Is there a complete gap above band 6 of a hexagonal lattice with plane group p6mm?

An atom in the infinite continuum has H = −∇² + V with

V = 1.5 [cos x + cos y + cos(x − y)] + 0.6 [cos 2x + cos 2y + cos(2x − 2y)] − 0.5 [cos(3x − 2y) + cos(3x − y) + cos(2x − 3y) + cos(2x + y) + cos(x − 3y) + cos(x + 2y)].

The coordinates are the phases bᵢ·r of the cell's reciprocal basis, so ∇² = ∂x² + ∂x∂y + ∂y², with energies in units of ħ²b₁²/2m. Reciprocal vectors G = (h, j) have integer entries, and |G|² = h² + hj + j². Bound Δ = min E₇(k) − max E₆(k), over the whole Brillouin zone of the primitive cell.

Bounds are rounded outwards (lower ones down, upper ones up), and squared distances are rounded up. Percentages and bounds on Δ come from the printed numbers, unless marked “before rounding” or “by slope”.

Term by term V ≥ −(1.5×3 + 0.6×3 + 0.5×6) = −9.3, and subdividing the cell proves V ≥ v = −3.31. Treated as separate oscillators (uncertified), the wells give Δ ≈ 3.8.

well at (in units of π) | per primitive cell | V | curvatures κ | quanta √(2κ) | lowest level
(0.46, 0.92) | 6 | −3.30 | 7.12, 7.59 | 3.77, 3.90 | 0.54
(0, 0) | 1 | 3.30 | 4.65, 4.65 | 3.05, 3.05 | 6.35

Symmetry and time reversal leave 1/12 of the zone, a triangle with corners Γ = (0, 0), M = (1/2, 0) and K = (1/3, 1/3), where |k|² ≤ 1/3. Plane waves up to a cutoff give upper bounds. On the rest H(k) ≥ d(G) = (|G| − |k|max)² − 3.31. If every d exceeds 1.8, subtracting Σ V|G⟩⟨G|V/(d − 1.8) over them (Schur) gives a lower matrix, whose levels below 1.8 are lower bounds at every k. Where a coarse search puts the edges, the two matrices give:

G² up to | waves | least d | E₆ at K | E₇ at K
3 | 13 | (√4 − 0.577)² − 3.31 ≈ −1.3 | ≤ 1.391, no lower bound | ≤ 1.926, no lower bound
4 | 19 | (√7 − 0.577)² − 3.31 ≈ 1.0 | ≤ 0.711, no lower bound | ≤ 1.671, no lower bound
13 | 55 | (√16 − 0.577)² − 3.31 ≈ 8.4 | [0.521, 0.547] | [1.487, 1.505]
27 | 97 | (√28 − 0.577)² − 3.31 ≈ 18.9 | [0.53114, 0.53176] | [1.49450, 1.49489]
49 | 187 | (√52 − 0.577)² − 3.31 ≈ 40.7 | [0.531317, 0.531319] | [1.494581, 1.494582]

With 187 waves, the symmetry points and corners show that Δ ≤ 1.495 − 0.531 = 0.964:

k | levels for V = 0 | lower bands, roughly | E₆ | E₇
Γ | 0, 1 (×6) | −1.21, −0.89, 0.06, 0.06, 0.15 | [0.149, 0.150] | [1.691, 1.692]
M | 1/4 (×2), 3/4 (×2), 7/4 (×4) | −1.12, −1.02, −0.08, −0.02, 0.39 | [0.389, 0.390] | [1.606, 1.607]
K | 1/3 (×3), 4/3 (×3), 7/3 (×6) | −1.07, −1.07, −0.15, 0.17, 0.17 | [0.531, 0.532] | [1.494, 1.495]

In between, use that H(k) − |k|² is affine in k. Cut the domain into six cells and freeze the six lowest states of each centre. Their top Ritz value is at least E₆ and convex in k, so the corners prove E₆ ≤ 0.586:

corners | top Ritz value there
Γ, M, (1/6, 1/6) | 0.302, 0.586, 0.380
(1/6, 1/6), (1/3, 1/12), (1/4, 1/4) | 0.381, 0.427, 0.502
(1/4, 1/4), (1/3, 1/12), (1/3, 5/24) | 0.495, 0.428, 0.505
(1/4, 1/4), (1/3, 5/24), K | 0.498, 0.504, 0.559
(1/3, 1/12), (5/12, 1/6), K | 0.456, 0.497, 0.582
(1/3, 1/12), M, (5/12, 1/6) | 0.434, 0.408, 0.506

For E₇, cut the domain afresh, and in each cell add to the lower matrix a large multiple of the projector on the centre's six lowest states. That has rank six, so the least eigenvalue μ is still at most E₇. For any point c, μ − |k − c|² is concave in k, so its least value at the corners bounds the whole cell. With rounded entries this gives E₇ ≥ 1.460:

corners | μ there | c | squared distance to c | least difference
Γ, (1/4, 0), (1/6, 1/6) | 1.642, 1.687, 1.632 | (0.09, 0.09) | 0.025, 0.020, 0.018 | 1.614
(1/6, 1/6), (1/3, 1/12), (1/4, 1/4) | 1.650, 1.607, 1.526 | (1/4, 1/4) | 0.021, 0.021, 0 | 1.526
(1/4, 0), M, (1/6, 1/6) | 1.685, 1.523, 1.656 | M | 0.063, 0, 0.084 | 1.523
(1/4, 1/4), (1/3, 1/12), K | 1.537, 1.585, 1.460 | K | 0.021, 0.063, 0 | 1.460
(1/3, 1/12), (5/12, 1/6), K | 1.574, 1.525, 1.466 | K | 0.063, 0.021, 0 | 1.466
(1/3, 1/12), M, (5/12, 1/6) | 1.591, 1.597, 1.520 | (5/12, 1/6) | 0.021, 0.021, 0 | 1.520

Conversely, E₆ ≥ 0.531317 at K and E₇ ≤ 1.494582 there too, so Δ ≤ 0.963265. The slack is the distance to that, as a share of its size. Now bisect the worst cell repeatedly, each half keeping its parent's bound if that is better. Here the corner values and distances aren't rounded. For comparison, the last column uses only that √(E + 3.31) has slope at most 1 in k, with at least as many cells.

cells | max E₆ ≤ | min E₇ ≥ | Δ ≥ | slack | time | Δ ≥, by slope
1 + 1 | 0.718 | 1.330 | 0.612 | 36% | 32 ms | −1.651
6 + 6 | 0.586 | 1.460 | 0.874 | 9.3% | 0.2 s | −0.153
24 + 24 | 0.53143 | 1.49452 | 0.96309 | 0.018% | 0.9 s | 0.531

So 0.96309 ≤ Δ ≤ 0.963265, and the gap is complete. Before rounding, the cutoff's uncertainty in the two levels behind the upper bound makes up under 1% of this interval. Discarding the cells whose bounds rule them out puts the maximum within 0.0091 of K and the minimum within 0.0091 of K, up to symmetry. The oscillator estimate is about 3.9 times the gap.

The same proof at other depths gives:

V scaled by | max E₆ | min E₇ | Δ
0.25 | [1.705, 1.707] | [1.480, 1.481] | [−0.227, −0.224]
0.5 | [1.484, 1.485] | [1.635, 1.636] | [0.150, 0.152]
0.75 | [1.018, 1.019] | [1.599, 1.600] | [0.580, 0.582]
1 | [0.531317, 0.53143] | [1.49452, 1.494582] | [0.96309, 0.963265]

The gap opens between 0.25 and 0.5 times this depth.